Moment hierarchy for the spin-1/2 Heisenberg model on a six-coordinated tetragonal net, J = (1, −1, −0.5)

Spins 1/2 sit on an infinite six-coordinated tetragonal net. Its 3D cell has four sites (A1 to A4), and A3(1,0,0) is A3 shifted by (1,0,0) cells. Each cell's twelve bonds form three symmetry classes:
class 1, J₁ = 1: A1–A3(1,0,0), A1–A3(1,0,−1), A2–A4(0,1,0), A2–A4(0,1,1) (making chains)
class 2, J₂ = −1: A1–A2(0,0,−1), A1–A4(0,0,1), A2–A3(0,0,−1), A3–A4(0,0,−1) (making chains)
class 3, J₃ = −0.5: A1–A2, A1–A4, A2–A3, A3–A4 (making squares)
H = Σ J Sᵢ·Sⱼ counts each bond once, with ħ = 1. Bound the ground-state energy per site, e.

Bounds and proved ranges are rounded outwards (lower ends down, upper ends up), and a tiny safety margin can shift even round values. Gaps and percentages come from the printed numbers.

Let c₁, c₂, c₃ be the means of ⟨S·S⟩ over each class. Then e = c₁ − c₂ − 0.5 c₃. Adding angular momenta shows −c₂ ≥ −1/4 on a bond, −c₃ ≥ −1/4 on a bond and 2c₁ ≥ −1 on a two-arm star (A1, A3(1,0,0), A3(1,0,−1)). Multiplying by 1, 0.5 and 0.5 and summing gives e ≥ −0.8750.

Any state bounds e from above. These repeat a unit along the given cell vectors, perhaps with commuting or disjoint gates on top, so that interval arithmetic can evaluate them on the infinite lattice.
optimized unit | repeated by | e ≤
eight unentangled spins | (1,1,0) (1,−1,−1) (0,0,1) | −0.625 + 10⁻⁶
eight spins with 24 commuting gates exp(−iθSᶻSᶻ), one a bond, in local axes | (1,1,0) (1,−1,−1) (0,0,1) | −0.6851
two 12-site clusters | (1,1,0) (1,−1,0) (0,0,3) | −0.6772
two 12-site clusters joined by six 4-site gates | (1,1,0) (1,−1,0) (0,0,3) | −0.6877

The matrix ⟨P†Q⟩ over any list of operators is positive semidefinite in every state. A ground state averaged over symmetries keeps its energy, so entries can be equated under translations and 8 point operations, and many vanish or coincide by spin symmetries and time reversal. Optimizing over the remaining entries, or moments, is a semidefinite program, whose dual certificate is verified in interval arithmetic. The list is centred on A1, with 1 included, and reach is the sum of an operator's sites' distances from the centre, in bonds. For example, with A1, A3(1,0,0), A2(0,0,−1) as sites 0 to 2, the matrix's real part, summed over components, includes
P \ Q | S₀ | S₁ | S₂ | iS₀×S₁ | iS₀×S₂
S₀ | 3/4 | c₁ | c₂ | −c₁ | −c₂
S₁ | c₁ | 3/4 | ⟨S₁·S₂⟩ | c₁ | 0
S₂ | c₂ | ⟨S₁·S₂⟩ | 3/4 | 0 | c₂
iS₀×S₁ | −c₁ | c₁ | 0 | 3/8 − (1/2)c₁ | (1/2)⟨S₁·S₂⟩
iS₀×S₂ | −c₂ | 0 | c₂ | (1/2)⟨S₁·S₂⟩ | 3/8 − (1/2)c₂

rung | operators added (how many) | moments | e ≥ | relative gap to −0.6877 | uncertified c₁, c₂, c₃ | seconds
1 | Sᵢ to reach 1 (7) | 10 | −1.8751 | 173% | −0.75, 0.75, 0.75 | <0.1
2 | Sᵢ to reach 2 (26) | 56 | −1.8751 | 173% | −0.75, 0.75, 0.75 | <0.1
3 | Sᵢ·Sⱼ on bonds to reach 1 (6) | 56 | −0.8423 | 22% | −0.49, 0.24, 0.23 | <0.1
4 | Sᵢ×Sⱼ on bonds to reach 3 (36) | 336 | −0.7474 | 8.7% | −0.40, 0.23, 0.23 | 0.1
5 | rank-2 SᵢSⱼ on bonds to reach 1 (6) | 336 | −0.7474 | 8.7% | −0.40, 0.23, 0.23 | 0.1
6 | products of spins two steps apart to reach 2 (102) | 1239 | −0.7273 | 5.8% | −0.39, 0.23, 0.22 | 1
7 | three-spin products to reach 2 (60) | 1239 | −0.7244 | 5.3% | −0.39, 0.23, 0.22 | 2
8 | Sᵢ to reach 3 (72); Sᵢ·Sⱼ on bonds to reach 3 (36); rank-2 SᵢSⱼ on bonds to reach 3 (36); three-spin products to reach 3 (180) | 3408 | −0.7128 | 3.6% | −0.38, 0.22, 0.22 | 15
Rank 2 is the symmetric traceless part of the tensor product, and pairs two steps apart get all three products. Three-spin products live on connected triples, as Sᵢ(Sⱼ·Sₖ) and Sᵢ·(Sⱼ×Sₖ). The levels of a bond require −c₂ ≥ −0.25, but rungs 1 and 2 have −0.75 and −0.75. Rung 3 has −0.24.

Starting from rung 7's −0.7244, each group of operators is either dropped or extended by one shell, and the extensions' gains were used to choose rung 8:
operators | e ≥ if dropped | next reach (how many) | moments | e ≥ if extended
Sᵢ | −0.7342 | 3 (72) | 1989 | −0.7150
Sᵢ·Sⱼ on bonds | −0.7244 | 3 (36) | 1592 | −0.7243
Sᵢ×Sⱼ on bonds | −0.7330 | not run | – | –
rank-2 SᵢSⱼ on bonds | −0.7244 | 3 (36) | 1592 | −0.7244
products of spins two steps apart | −0.7313 | not run | – | –
three-spin products | −0.7273 | 3 (180) | 1592 | −0.7216
Dropping Sᵢ costs most, 0.0098 or 27% of that rung's gap. Of the extensions that were run, that of Sᵢ gains most, 0.0094 or 26% of that rung's gap. Adding Sᵢ·Sⱼ on bonds gained 1.0328 at first, but none of that is lost by dropping them now.

Rung 8 raises the −0.8750 worked out above to −0.7128, with a separate certificate that isn't printed. So −0.7128 ≤ e ≤ −0.6877, which is 0.0627 to 0.0878 below the unentangled state's −0.625. Quantum Monte Carlo on 768 sites at temperature 1/40 gives an uncertified −0.6944 ± 0.0001, 73% of the way from the lower bound to the upper. Minimizing and maximizing a mean under rung 7 and e ≤ −0.6877 bounds it too.
symmetry-averaged mean | rung 8, uncertified | best trial state | proved range
c₁ | −0.380 | −0.357 | −0.440 to −0.314
c₂ | 0.223 | 0.221 | ≥ 0.164
c₃ | 0.220 | 0.220 | ≥ 0.143
S·S on A1–A1(0,0,1) (2 steps) | 0.234 | not run | ≥ 0.151
S·S on A1–A3 (2 steps) | 0.215 | not run | ≥ 0.024
S·S on A1–A2(0,0,1) (3 steps) | 0.223 | not run | ≥ 0.010
S·S on A1–A3(1,0,1) (3 steps) | −0.235 | not run | not run
S·S on A1–A1(0,0,2) (4 steps) | 0.235 | not run | not run

At other values of J₃, rung 7 and a state with commuting gates, its repeating unit and angles chosen afresh for each row, give these bounds, beside the rung's uncertified means:
J₃ | e ≥ | e ≤ | relative gap | c₁ | c₂ | c₃ | S·S on A1–A1(0,0,1)
−1.1 | −0.8616 | −0.8220 | 4.8% | −0.37 | 0.23 | 0.23 | 0.24
−0.9 | −0.8151 | −0.7757 | 5.1% | −0.38 | 0.23 | 0.23 | 0.24
−0.7 | −0.7693 | −0.7300 | 5.4% | −0.38 | 0.23 | 0.23 | 0.24
−0.3 | −0.6809 | −0.6411 | 6.2% | −0.40 | 0.22 | 0.21 | 0.23
−0.1 | −0.6395 | −0.5984 | 6.9% | −0.41 | 0.21 | 0.20 | 0.23
0.3 | −0.5818 | −0.5181 | 12% | −0.40 | 0.19 | 0.01 | 0.15